Handy–Bessis bounds for the well 2 exp(4x) + exp(3x) − exp(2x) − 2 exp(x) + exp(−2x)

A particle on the whole line has H = ½p² + V, with V = 2 exp(4x) + exp(3x) − exp(2x) − 2 exp(x) + exp(−2x) and ħ = m = 1. Bound the lowest level, E₀.

Bounds, including derived ones, are rounded outwards (lower ones down, upper ones up). Widths come from the printed numbers.

In z = eˣ the potential is 2z⁴ + z³ − z² − 2z + z⁻², and a prime is d/dx = z d/dz. The lowest state has no node, so μₜ = ∫zᵗψ dx are the moments of a positive measure. For a test function h, (H − E)h = R with
  R = −0.5h″ + (2z⁴ + z³ − z² − 2z + z⁻² − E)h.
At E = E₀, ∫Rψ dx = 0. Taking h = zᵗ for any integer t gives
  2μₜ₊₄ + μₜ₊₃ − μₜ₊₂ − 2μₜ₊₁ − [0.5t² + E]μₜ + μₜ₋₂ = 0
With μ₀ = 1, in terms of E, μ₁, μ₋₁, μ₂, μ₋₂ and μ₃,
  μ₄ = 0.5E + μ₁ + 0.5μ₂ − 0.5μ₋₂ − 0.5μ₃
  μ₋₃ = 2 + μ₁ + 0.5μ₋₁ + Eμ₋₁ − μ₂ − 2μ₃
  μ₅ = −0.25E − 0.25μ₁ + 0.5Eμ₁ − 0.5μ₋₁ + 0.75μ₂ + 0.25μ₋₂ + 0.75μ₃
  μ₋₄ = 1 − μ₁ + 2μ₋₁ − 2μ₂ + 2μ₋₂ + Eμ₋₂

Their Hankel matrix must be positive, also when weighted by z. Where that fails, some h has R > 0, which the integral above forbids at E₀. At E = 2.4,
  h = 200z² − 860z + 1252 − 676z⁻¹ + 170z⁻² − 20z⁻³ + z⁻⁴
  h″ = 800z² − 860z − 676z⁻¹ + 680z⁻² − 180z⁻³ + 16z⁻⁴
  R = 400z⁶ − 1520z⁵ + 1444z⁴ + 360z³ − 748z² + 796z − 1640.8 + 781.4z⁻¹ + 543z⁻² − 540z⁻³ + 159.6z⁻⁴ − 20z⁻⁵ + z⁻⁶
R is positive for z > 0, with minimum 1.5 at z ≈ 0.842. As h > 0 too, the local energy E + R/h exceeds E, and E₀ > 2.4 (Barta).
At E = 3.5,
  h = 260z³ − 1800z² + 4780z − 6014.7 + 3739z⁻¹ − 1266z⁻² + 240z⁻³ − 24z⁻⁴ + z⁻⁵
  h″ = 2340z³ − 7200z² + 4780z + 3739z⁻¹ − 5064z⁻² + 2160z⁻³ − 384z⁻⁴ + 25z⁻⁵
  R = 520z⁷ − 3340z⁶ + 7500z⁵ − 5969.4z⁴ − 1796.7z³ + 7561.7z² − 11355.6z + 13231.45 − 7906z⁻¹ + 493.3z⁻² + 1866z⁻³ − 992z⁻⁴ + 224z⁻⁵ − 24z⁻⁶ + z⁻⁷
R is positive for z > 0, with minimum 0.25 at z ≈ 0.581. Here h changes sign at z ≈ 0.293 and 1.82. Kept only where h < 0, so that hR < 0, the test function is a trial state of energy below E, so E₀ < 3.5.
The table has the best bounds found as more moments are used, each with an exactly checked h. Diagonalization guides the search for E. The interval's width is relative to the first excitation energy, E₁ − E₀ ≈ 5.21.

moments | matrix size | E₀ | width | seconds
z⁻³ to z³ | 4 | ≥ 0.1 | — | 0.02
z⁻⁴ to z⁴ | 5 | ≥ 0.8 | — | 0.02
z⁻⁵ to z⁵ | 6 | ≥ 1.2 | — | 0.03
z⁻⁶ to z⁶ | 7 | [2.6, 10.0] | 1.4 | 0.04
z⁻⁷ to z⁷ | 8 | [2.6, 3.44] | 0.16 | 0.04
z⁻⁸ to z⁸ | 9 | [3.05, 3.44] | 0.075 | 0.05
z⁻¹⁰ to z¹⁰ | 11 | [3.127, 3.192] | 0.012 | 0.08
z⁻¹² to z¹² | 13 | [3.1633, 3.16646] | 6.1×10⁻⁴ | 0.1
z⁻¹⁴ to z¹⁴ | 15 | [3.16591, 3.16630] | 7.5×10⁻⁵ | 0.2
z⁻¹⁶ to z¹⁶ | 17 | [3.165977, 3.166023] | 8.8×10⁻⁶ | 0.3

With moments from z⁻⁸ to z⁸: without the matrix weighted by z, only E₀ ≥ 2.4 is found.

E₀ is concave in the coefficient of z⁴ in V, with slope ⟨z⁴⟩. The same method gives E₀ ≥ 3.029431 at 1.8 and E₀ ≥ 3.293156 at 2.2. The chords to E₀ ≤ 3.166023 at 2 put ⟨z⁴⟩ in [0.635, 0.683], and diagonalization gives 0.658.

Let E* be the lowest level for V = 2 exp(4x) + exp(3x) − exp(2x) − exp(x) + exp(−2x). With test functions h,
  R = −0.5h″ + (2z⁴ + z³ − z² − z + z⁻² − E)h
  2μₜ₊₄ + μₜ₊₃ − μₜ₊₂ − μₜ₊₁ − [0.5t² + E]μₜ + μₜ₋₂ = 0
  μ₄ = 0.5E + 0.5μ₁ + 0.5μ₂ − 0.5μ₋₂ − 0.5μ₃
  μ₋₃ = 1 + μ₁ + 0.5μ₋₁ + Eμ₋₁ − μ₂ − 2μ₃
  μ₅ = −0.25E + 0.5Eμ₁ − 0.5μ₋₁ + 0.25μ₂ + 0.25μ₋₂ + 0.75μ₃
At E = 3.2,
  h = 500z² − 2100z + 2954 − 1487z⁻¹ + 330z⁻² − 30z⁻³ + z⁻⁴
  h″ = 2000z² − 2100z − 1487z⁻¹ + 1320z⁻² − 270z⁻³ + 16z⁻⁴
  R = 1000z⁶ − 3700z⁵ + 3308z⁴ + 1580z³ − 4281z² + 6573z − 7823.8 + 3102.9z⁻¹ + 1267z⁻² − 1257z⁻³ + 318.8z⁻⁴ − 30z⁻⁵ + z⁻⁶
R is positive for z > 0, with minimum 2.2 at z ≈ 0.805. Also h > 0, so E* > 3.2.
Moments from z⁻¹⁶ to z¹⁶ put E* in [3.947996, 3.948035], and E* − E₀ in [0.781973, 0.782058].